The best shape of cluster for the mass-imbalanced Hubbard model on the square lattice at n = 1

Spin-½ electrons move on an infinite two-dimensional lattice. The bond vectors, in the lattice basis, are (1,0), (0,1). Each site has four bonds.

  H = Σ_bonds [−t↑ T↑_ij − t↓ T↓_ij] + Σ_sites (U/2) q_i²,

with T↑_ij = c†_i↑ c_j↑ + h.c., T↓_ij = c†_i↓ c_j↓ + h.c. and q_i = n_i − 1. Here t↑ = 1, t↓ = 0.8 and U = 2. There is n = 1 electron per site, with any magnetization, and e is the ground-state energy per site.

Which of these clusters of seven sites gives the highest lower bound on e? Sites are named by position, so 10 is the site at (1,0).
  (a) 01 02 03 10 11 13 21
  (b) 02 10 11 12 13 22 32
  (c) 02 03 10 11 12 22 23
  (d) 01 02 03 11 12 20 21
  (e) 01 02 03 10 11 12 21
  (f) 01 02 03 10 11 12 22
  (g) 00 01 02 10 11 12 20
  (h) 01 02 10 11 12 20 21
  (i) 00 01 02 10 11 12 21

Bounds are rounded outwards (lower ones down, upper ones up), and a tiny safety margin can shift even round values. Gaps come from the printed numbers.

Averaging a ground state over the lattice's symmetries keeps its energy and gives equivalent terms equal means. So if a cluster operator h has the same total coefficient, for each type of term, as one cell of H − μ Σ q_i, then e = ⟨h⟩, which is at least the lowest level λ of h over all sectors of particle number and Sᶻ. Each bound has its own best μ, and a cluster's means refer to a mixture of the lowest states of h with the right density. A cell has two bonds, so with the sites numbered as listed, equal weights are:
cluster | bonds | shape | weight of a bond | of a site
(a) | 12 15 23 36 45 57 | tree | 1/3 | 1/7
(b) | 14 23 34 45 46 67 | tree | 1/3 | 1/7
(c) | 12 15 34 45 56 67 | tree | 1/3 | 1/7
(d) | 12 14 23 25 45 47 67 | 4-ring, three dangling sites | 2/7 | 1/7
(e) | 12 15 23 26 45 56 57 | 4-ring, three dangling sites | 2/7 | 1/7
(f) | 12 15 23 26 45 56 67 | 4-ring, three dangling sites | 2/7 | 1/7
(g) | 12 14 23 25 36 45 47 56 | two 4-rings, one dangling site | 1/4 | 1/7
(h) | 12 14 25 34 36 45 47 67 | two 4-rings | 1/4 | 1/7
(i) | 12 14 23 25 36 45 56 57 | two 4-rings, one dangling site | 1/4 | 1/7

Upper bounds come from trial states. Uncorrelated sites, filled at random so as to minimize just the on-site terms, have energy 0. A Hartree–Fock state in a doubled cell (local spins up to 0.21, hardly any net spin) gives e ≤ −0.9832. Separate strips holding 7/8 of the bonds, in matrix-product states of bond dimension 50, give e ≤ −0.8737. A gap is the distance from a lower bound to −0.9832, relative to the energy 0.9832 gained over the uncorrelated sites.

Each bound is at its best μ. N lists the particle numbers in one optimal mixture, with uncertified probabilities.
cluster | equal weights | optimized weights | gap | N | seconds
(a) | −1.8959 | −1.6378 | 67% | 4 (0.005), 5 (0.033), 6 (0.093), 7 (0.773), 8 (0.020), 9 (0.068), 10 (0.006), others (0.002) | 10
(b) | −1.8605 | −1.3682 | 39% | 3 (0.007), 4 (0.023), 5 (0.061), 6 (0.129), 7 (0.588), 8 (0.078), 9 (0.075), 10 (0.030), 11 (0.008), others (0.001) | 5
(c) | −1.9594 | −1.6378 | 67% | 6 (0.227), 7 (0.537), 8 (0.227), others (0.009) | 6
(d) | −1.6556 | −1.4005 | 42% | 6 (0.08), 7 (0.84), 8 (0.08) | 7
(e) | −1.4903 | −1.3325 | 36% | 5 (0.07), 6 (0.05), 7 (0.76), 8 (0.05), 9 (0.07) | 3
(f) | −1.6690 | −1.3920 | 42% | 7 | 4
(g) | −1.5028 | −1.3731 | 40% | 6 (0.07), 7 (0.86), 8 (0.07) | 5
(h) | −1.3839 | −1.2961 | 32% | 7 | 3
(i) | −1.5103 | −1.3612 | 38% | 7 | 4

Cluster (h) is best either way. Reweighting helps (b) most, by 0.4923.

The weights of (c), at μ = 0, round to
  h = −1.6(T↓_15 + T↓_45 + T↓_56)/3 − 2(T↑_15 + T↑_45 + T↑_56)/3 + q_5².
With 0, 1, 2, … electrons the lowest levels are about 1.00, −0.76, −1.638, −1.638, −1.638, −1.638, −1.638, −1.638, −1.638, −1.638, −1.638, −1.638, −1.638, −0.76, 1.00. The proved minimum gives e ≥ −1.6378.

The weights of (e), at μ = 0, round to
  h = −0.44(T↓_12 + T↓_26)/2 − 0.7(T↓_15 + T↓_56)/2 − 0.09 T↓_23 − 0.37(T↓_45 + T↓_57)/2 − 0.54(T↑_12 + T↑_26)/2 − 0.88(T↑_15 + T↑_56)/2 − 0.11 T↑_23 − 0.47(T↑_45 + T↑_57)/2 + 0.31 q_2² + 0.69 q_5².
The levels are about 1.00, −0.17, −0.88, −1.20, −1.332, −1.332, −1.332, −1.332, −1.332, −1.332, −1.332, −1.20, −0.88, −0.17, 1.00. The proved minimum gives e ≥ −1.3325.

For (h), at μ = 0, h is the sum over rows of the coefficient times the average of the operators.
operators | equal share | mean at equal shares (uncertified) | optimized coefficient, rounded
T↑_ij, total −2:
  T↑_12, T↑_25, T↑_36, T↑_67 | 1/2 | 0.54 | −0.55
  T↑_14, T↑_34, T↑_45, T↑_47 | 1/2 | 0.40 | −1.45
T↓_ij, total −1.6:
  T↓_12, T↓_25, T↓_36, T↓_67 | 1/2 | 0.54 | −0.44
  T↓_14, T↓_34, T↓_45, T↓_47 | 1/2 | 0.40 | −1.16
q_i², total 1:
  q_1², q_3², q_5², q_7² | 4/7 | 0.28 | 0.02
  q_2², q_6² | 2/7 | 0.33 | 0.12
  q_4² | 1/7 | 0.37 | 0.86
The levels are about 1.00, −0.28, −0.86, −1.09, −1.261, −1.291, −1.293, −1.296, −1.293, −1.291, −1.261, −1.09, −0.86, −0.28, 1.00. The proved minimum gives e ≥ −1.2961. Equal weights let ⟨T↓_12⟩ exceed ⟨T↓_14⟩ by 0.14, and the optimum brings both to about 0.45.

The gap 0.3129 of (h) splits among the terms of H by the difference of their uncertified means:
term | coefficient per site | mean in the bound | in the best trial state | part of the gap
T↑_ij | −2 | 0.45264 | 0.38837 | 0.129
T↓_ij | −1.6 | 0.45213 | 0.38447 | 0.108
q_i² | 1 | 0.33263 | 0.40860 | 0.076

Two shapes can share H, each adding its own λ. Pairing (h) with (a), (b), (c), (d), (e), (f), (g) or (i) gains nothing at this precision.

Result: −1.2961 ≤ e ≤ −0.9832, a gap of 32%. The lower bound comes from cluster (h), as worked above.

With U set to zero, the optimized bounds become (a) −2.0785, (b) −1.8001, (c) −2.0785, (d) −1.8001, (e) −1.7562, (f) −1.8001, (g) −1.8001, (h) −1.6971 and (i) −1.8001, so the lead is unchanged.